A Bose mixture of 3 + 5 particles with masses 1 and 5

In the 3D continuum (ħ = 1), 3 bosons A of mass 1 and 5 bosons B of mass 5 attract through −g/r, with g = 2 for AA, 1 for BB and 1 for AB. Bound the lowest energy E at zero total momentum.

Final and intermediate bounds are rounded outwards (lower ones down, upper ones up). Gaps come from the printed bounds.

1. Sharing the kinetic energy. Give like pairs k = (pᵢ − pⱼ)/2, and unlike ones, with i in A, k = xpᵢ − ypⱼ, where x + y = 1. Each k is conjugate to its pair's separation, so if the kinetic energy is Σ ak², H is a sum of hydrogen atoms, each at least −g²/(4a). Let S and S′ be each species' sum of p², and ±Q its total momentum. Then Σ k² is (3S − Q²)/4 over AA, (5S′ − Q²)/4 over BB, and 5x²S + 3y²S′ + 2xyQ² over AB. Matching the kinetic energy fixes the three a. The best x below comes from a scan.
x = 5/6: (1/14)(3S − Q²)/4 + (1/14)(5S′ − Q²)/4 + (9/70)(125S/36 + S′/12 + 5Q²/18) = S/2 + S′/10,
so E ≥ −(3·2²/(1/14) + 10·1²/(1/14) + 15·1²/(9/70))/4 = −637/6 ≥ −106.2.
x = 3/4: (4/27)(3S − Q²)/4 + (8/135)(5S′ − Q²)/4 + (56/405)(45S/16 + 3S′/16 + 3Q²/8) = S/2 + S′/10,
so E ≥ −(3·2²/(4/27) + 10·1²/(8/135) + 15·1²/(56/405))/4 = −20061/224 ≥ −89.6.

2. Local energy. For ψ > 0, E is at least the least Hψ/ψ (Barta). Take a product of e^(−cr) over pairs, with c = μg and μ the reduced mass. Every 1/r cancels, each pair leaves −c²/(2μ), and each angle leaves −w cos θ, with w the product of the corner's two c over its mass. Maximize each triangle's three angles together. With unit vectors eᵢ along the opposite sides, taken round the triangle, Σ wᵢ cos θᵢ = w₁w₂w₃(Σ 1/wᵢ² − |Σ eᵢ/wᵢ|²)/2. Drop the square, unless one 1/w outweighs the other two: then the maximum is on a line, the two larger w less the smallest. Here c = 1 for AA, 5/2 for BB and 5/6 for AB, and the pairs leave −3 − 10·(5/4) − 15·(5/12) = −87/4.
One triangle AAA: w = 1, 1, 1 give at most 3·1/2 = 1.5
15 triangles AAB: w = 5/6, 5/6, 5/36 give at most 5/6 + 5/6 − 5/36 ≤ 1.528
30 triangles ABB: w = 25/36, 5/12, 5/12 give at most ((25/36)·(5/12)/(5/12) + (25/36)·(5/12)/(5/12) + (5/12)·(5/12)/(25/36))/2 ≤ 0.8195
Ten triangles BBB: w = 5/4, 5/4, 5/4 give at most 3·(5/4)/2 = 1.875
So E ≥ −87/4 − 1.5 − 15·1.528 − 30·0.8195 − 10·1.875 ≥ −89.6.

3. Product states. Any state bounds E from above, by −V²/(4T) after the best dilation, where V is its attraction and T its kinetic energy less the centre of mass's. N particles of mass m add N(1/m − 1/28)⟨p²⟩/2 to T. Clouds from e^(−ar) and e^(−br) have ⟨1/r₁₂⟩ = ab(a² + 3ab + b²)/(a + b)³, which is 5a/8 at a = b. For e^(−ar²/2) and e^(−br²/2) it's 2√(ab/(π(a + b))). T is 81/56 of an A's ⟨p²⟩ plus 23/56 of a B's.
With A in e^(−7r) and B in e^(−15r), T = (81/56)·49 + (23/56)·225 = 1143/7 and V = 6·5·7/8 + 10·5·15/8 + 15·7·15·(7² + 3·7·15 + 15²)/22³ ≥ 207.12. So E ≤ −207.12²/(4·(1143/7)) ≤ −65.6.
With A in e^(−r²/2) and B in e^(−2r²), T = 1.5·(81/56 + (23/56)·4) = 519/112 and V = (2/√π)(6·√(1/2) + 10·√2 + 15·√0.8) ≥ 35.883. So E ≤ −35.883²/(4·(519/112)) ≤ −69.4.

Result: −89.6 ≤ E ≤ −69.4. Relative to the trial state's total binding, 69.4, the gaps are 53.0% (shared kinetic energy at x = 5/6), 29.1% (shared kinetic energy at x = 3/4) and 29.1% (local energy). Alone, each species' energy is at least −N²(N − 1)mg²/16 (Hall–Post), or −9/2 − 125/4 in all, so mixing gains at least 33.6.

Second case. 3 bosons A of mass 1 and 5 bosons B of mass 5 attract through −g/r, with g = 1 for AA, 1 for BB and 4 for AB.

1. Sharing the kinetic energy.
x = 5/6: (1/14)(3S − Q²)/4 + (1/14)(5S′ − Q²)/4 + (9/70)(125S/36 + S′/12 + 5Q²/18) = S/2 + S′/10,
so E ≥ −(3·1²/(1/14) + 10·1²/(1/14) + 15·4²/(9/70))/4 = −3073/6 ≥ −512.2.
x = 2/3: (38/169)(3S − Q²)/4 + (34/845)(5S′ − Q²)/4 + (126/845)(20S/9 + S′/3 + 4Q²/9) = S/2 + S′/10,
so E ≥ −(3·1²/(38/169) + 10·1²/(34/845) + 15·4²/(126/845))/4 ≥ −467.9.

2. Local energy. Here c = 1/2 for AA, 5/2 for BB and 10/3 for AB, and the pairs leave −3·(1/4) − 10·(5/4) − 15·(20/3) = −453/4.
One triangle AAA: w = 1/4, 1/4, 1/4 give at most 3·(1/4)/2 = 0.375
15 triangles AAB: w = 5/3, 5/3, 20/9 give at most ((20/9)·(5/3)/(5/3) + (20/9)·(5/3)/(5/3) + (5/3)·(5/3)/(20/9))/2 ≤ 2.848
30 triangles ABB: w = 100/9, 5/3, 5/3 give at most ((100/9)·(5/3)/(5/3) + (100/9)·(5/3)/(5/3) + (5/3)·(5/3)/(100/9))/2 ≤ 11.24
Ten triangles BBB: w = 5/4, 5/4, 5/4 give at most 3·(5/4)/2 = 1.875
So E ≥ −453/4 − 0.375 − 15·2.848 − 30·11.24 − 10·1.875 ≥ −512.3.

3. Product states. T is 81/56 of an A's ⟨p²⟩ plus 23/56 of a B's.
With A in e^(−3r) and B in e^(−5r), T = (81/56)·9 + (23/56)·25 = 163/7 and V = 3·5·3/8 + 10·5·5/8 + 60·3·5·(3² + 3·3·5 + 5²)/8³ ≥ 175.74. So E ≤ −175.74²/(4·(163/7)) ≤ −331.5.
With A in e^(−3r²/2) and B in e^(−7r²/2), T = 1.5·((81/56)·3 + (23/56)·7) = 303/28 and V = (2/√π)(3·√(3/2) + 10·√(7/2) + 60·√2.1) ≥ 123.36. So E ≤ −123.36²/(4·(303/28)) ≤ −351.5.

Result: −467.9 ≤ E ≤ −351.5. Relative to the trial state's total binding, 351.5, the gaps are 45.7% (shared kinetic energy at x = 5/6), 33.1% (shared kinetic energy at x = 2/3) and 45.7% (local energy). Alone, each species' energy is at least −N²(N − 1)mg²/16 (Hall–Post), or −9/8 − 125/4 in all, so mixing gains at least 319.1.

Third case. 3 bosons A of mass 1 and 5 bosons B of mass 5 attract through −g/r, with g = 4 for AA, 1 for BB and 2 for AB.

1. Sharing the kinetic energy.
x = 5/6: (1/14)(3S − Q²)/4 + (1/14)(5S′ − Q²)/4 + (9/70)(125S/36 + S′/12 + 5Q²/18) = S/2 + S′/10,
so E ≥ −(3·4²/(1/14) + 10·1²/(1/14) + 15·2²/(9/70))/4 = −959/3 ≥ −319.7.
x = 0.68: (2526/11881)(3S − Q²)/4 + (2602/59405)(5S′ − Q²)/4 + (1750/11881)(2.312S + 0.3072S′ + 0.4352Q²) = S/2 + S′/10,
so E ≥ −(3·4²/(2526/11881) + 10·1²/(2602/59405) + 15·2²/(1750/11881))/4 ≥ −215.4.

2. Local energy. Here c = 2 for AA, 5/2 for BB and 5/3 for AB, and the pairs leave −3·4 − 10·(5/4) − 15·(5/3) = −99/2.
One triangle AAA: w = 4, 4, 4 give at most 3·4/2 = 6
15 triangles AAB: w = 10/3, 10/3, 5/9 give at most 10/3 + 10/3 − 5/9 ≤ 6.112
30 triangles ABB: w = 25/9, 5/6, 5/6 give at most ((25/9)·(5/6)/(5/6) + (25/9)·(5/6)/(5/6) + (5/6)·(5/6)/(25/9))/2 ≤ 2.903
Ten triangles BBB: w = 5/4, 5/4, 5/4 give at most 3·(5/4)/2 = 1.875
So E ≥ −99/2 − 6 − 15·6.112 − 30·2.903 − 10·1.875 ≥ −253.1.

3. Product states. T is 81/56 of an A's ⟨p²⟩ plus 23/56 of a B's.
With A in e^(−3r) and B in e^(−5r), T = (81/56)·9 + (23/56)·25 = 163/7 and V = 12·5·3/8 + 10·5·5/8 + 30·3·5·(3² + 3·3·5 + 5²)/8³ ≥ 123.18. So E ≤ −123.18²/(4·(163/7)) ≤ −162.9.
With A in e^(−r²) and B in e^(−5r²/2), T = 1.5·((81/56)·2 + (23/56)·5) = 831/112 and V = (2/√π)(12·√1 + 10·√(5/2) + 30·√(10/7)) ≥ 71.841. So E ≤ −71.841²/(4·(831/112)) ≤ −173.9.

Result: −215.4 ≤ E ≤ −173.9. Relative to the trial state's total binding, 173.9, the gaps are 83.8% (shared kinetic energy at x = 5/6), 23.9% (shared kinetic energy at x = 0.68) and 45.5% (local energy). Alone, each species' energy is at least −N²(N − 1)mg²/16 (Hall–Post), or −18 − 125/4 in all, so mixing gains at least 124.6.